Bottom of the lowest band, from local energies, in a simple cubic lattice with space group Pm3̄m

A particle in the infinite continuum has H = −∇² + V, where

V = C₁ − 0.6 C₂
C₁ = cos x + cos y + cos z
C₂ = cos(x + y) + cos(x − y) + cyclic

Lengths are in units of a/2π and energies of (2πħ/a)²/2m, for a cube of side a. Reciprocal vectors G = (h, j, l) have integer entries, and |G|² = h² + j² + l². Bound the least energy E₀, which is measured from V's mean. “+ cyclic” adds the two images, under x → y → z → x, of all the terms before it in its sum.

Bounds are rounded outwards (lower ones down, upper ones up). Percentages come from the printed numbers.

Term by term, V ≥ v = −(1×3 + 0.6×6) = −6.6. To improve on E₀ ≥ −6.6, write H = (∇ + ∇S)†·(∇ + ∇S) + ε, with S real and periodic. Here ε = V + ∇²S − |∇S|² is the local energy of exp(−S). The first term is nonnegative and annihilates exp(−S), so min ε ≤ E₀ ≤ max ε (Barta).

Build S from C₁ and C₂. Each symmetrized wave C below has −∇²C = tC, so its coefficient in ∇Cᵢ·∇Cⱼ is that in CᵢCⱼ times (tᵢ + tⱼ − t)/2.

wave | t | size at most
C₁ | 1 | 3
C₂ | 2 | 6
C₃ = cos x cos y cos z | 3 | 1
C₄ = cos 2x + cos 2y + cos 2z | 4 | 3
C₅ = cos 2x cos y + cos 2x cos z + cyclic | 5 | 6
C₆ = cos 2x cos y cos z + cyclic | 6 | 3
C₇ = cos(2x + 2y) + cos(2x − 2y) + cyclic | 8 | 6

C₁² = 3/2 + C₂ + (1/2) C₄, so |∇C₁|² = 3/2 − (1/2) C₄
C₁C₂ = 2 C₁ + 6 C₃ + C₅, so ∇C₁·∇C₂ = 2 C₁ − C₅
C₂² = 3 + 2 C₂ + 2 C₄ + 4 C₆ + (1/2) C₇, so |∇C₂|² = 6 + 2 C₂ − 4 C₆ − C₇

For S = s₁C₁ + s₂C₂, ε has mean −1.5 s₁² − 6 s₂², and its terms include C₁ times 1 − s₁ − 4 s₁s₂ and C₂ times −0.6 − 2 s₂ − 2 s₂².

The coefficients 1 and −0.3 would make ∇²S cancel V. Tuned for a term-by-term estimate, S = −0.17 C₂ gives
ε = −0.1734 + C₁ − 0.3178 C₂ + 0.1156 C₆ + 0.0289 C₇.
The waves add up to at most 5.427 in size, so E₀ ≥ −5.61.

Tuned for the true minimum, S = 0.49 C₁ − 0.18 C₂ gives
ε = −0.55455 + 0.8628 C₁ − 0.3048 C₂ + 0.12005 C₄ − 0.1764 C₅ + 0.1296 C₆ + 0.0324 C₇.
Subdivision proves −3.38 ≤ ε ≤ 1.0 everywhere.

Since min ε is concave in S, it can be maximized numerically, and then proved by subdivision. The listed waves join S in order of their terms' sizes in the last ε above. The shortfall is measured from the upper end of −3.0361 ≤ E₀ ≤ −3.0360, which Ritz's method and a Schur complement give in 952 fully symmetric functions (the ground state is positive, so it has that symmetry).

waves in S | rounded coefficients of C₁, C₂ | E₀ ≥ | relative shortfall | time
C₁ and C₂ | 0.48, −0.18 | −3.38 | 11% | 0.3 s
+ C₅, C₆ | 0.65, −0.23 | −3.14 | 3.4% | 0.5 s
+ C₃, C₄, C₇ | 1.1, −0.10 | −3.114 | 2.6% | 3.0 s
+ 7 more from the previous row's ε | 1.2, −0.14 | −3.049 | 0.43% | 0.9 s

Second-order perturbation theory gives −1²×(3/2)/1 − 0.6²×3/2 ≈ −2.040, which is provably too high, by about 33% of |E₀|.

Scale V by λ, and compare the first row's bound and relative shortfall with those of the Schur complement on the 3 functions of least t, which lowers λV among the rest to a floor proved afresh for each λ. Barta's bounds use the unrounded coefficients.

λ | E₀ at most | floor of λV | rounded coefficients in S | Barta | Schur
0.25 | −0.202 | −1.65 | 0.28, −0.054 | −0.360 (78%) | −0.214 (5.9%)
1 | −3.0360 | −6.6 | 0.48, −0.18 | −3.38 (11%) | −4.73 (56%)
4 | −18.90 | −26.4 | 0.92, −0.41 | −19.27 (2.0%) | −27.4 (45%)
16 | −90.27 | −105.6 | 1.9, −0.81 | −90.65 (0.42%) | −118.8 (32%)

Barta's bound is the higher only at λ = 1, 4 and 16.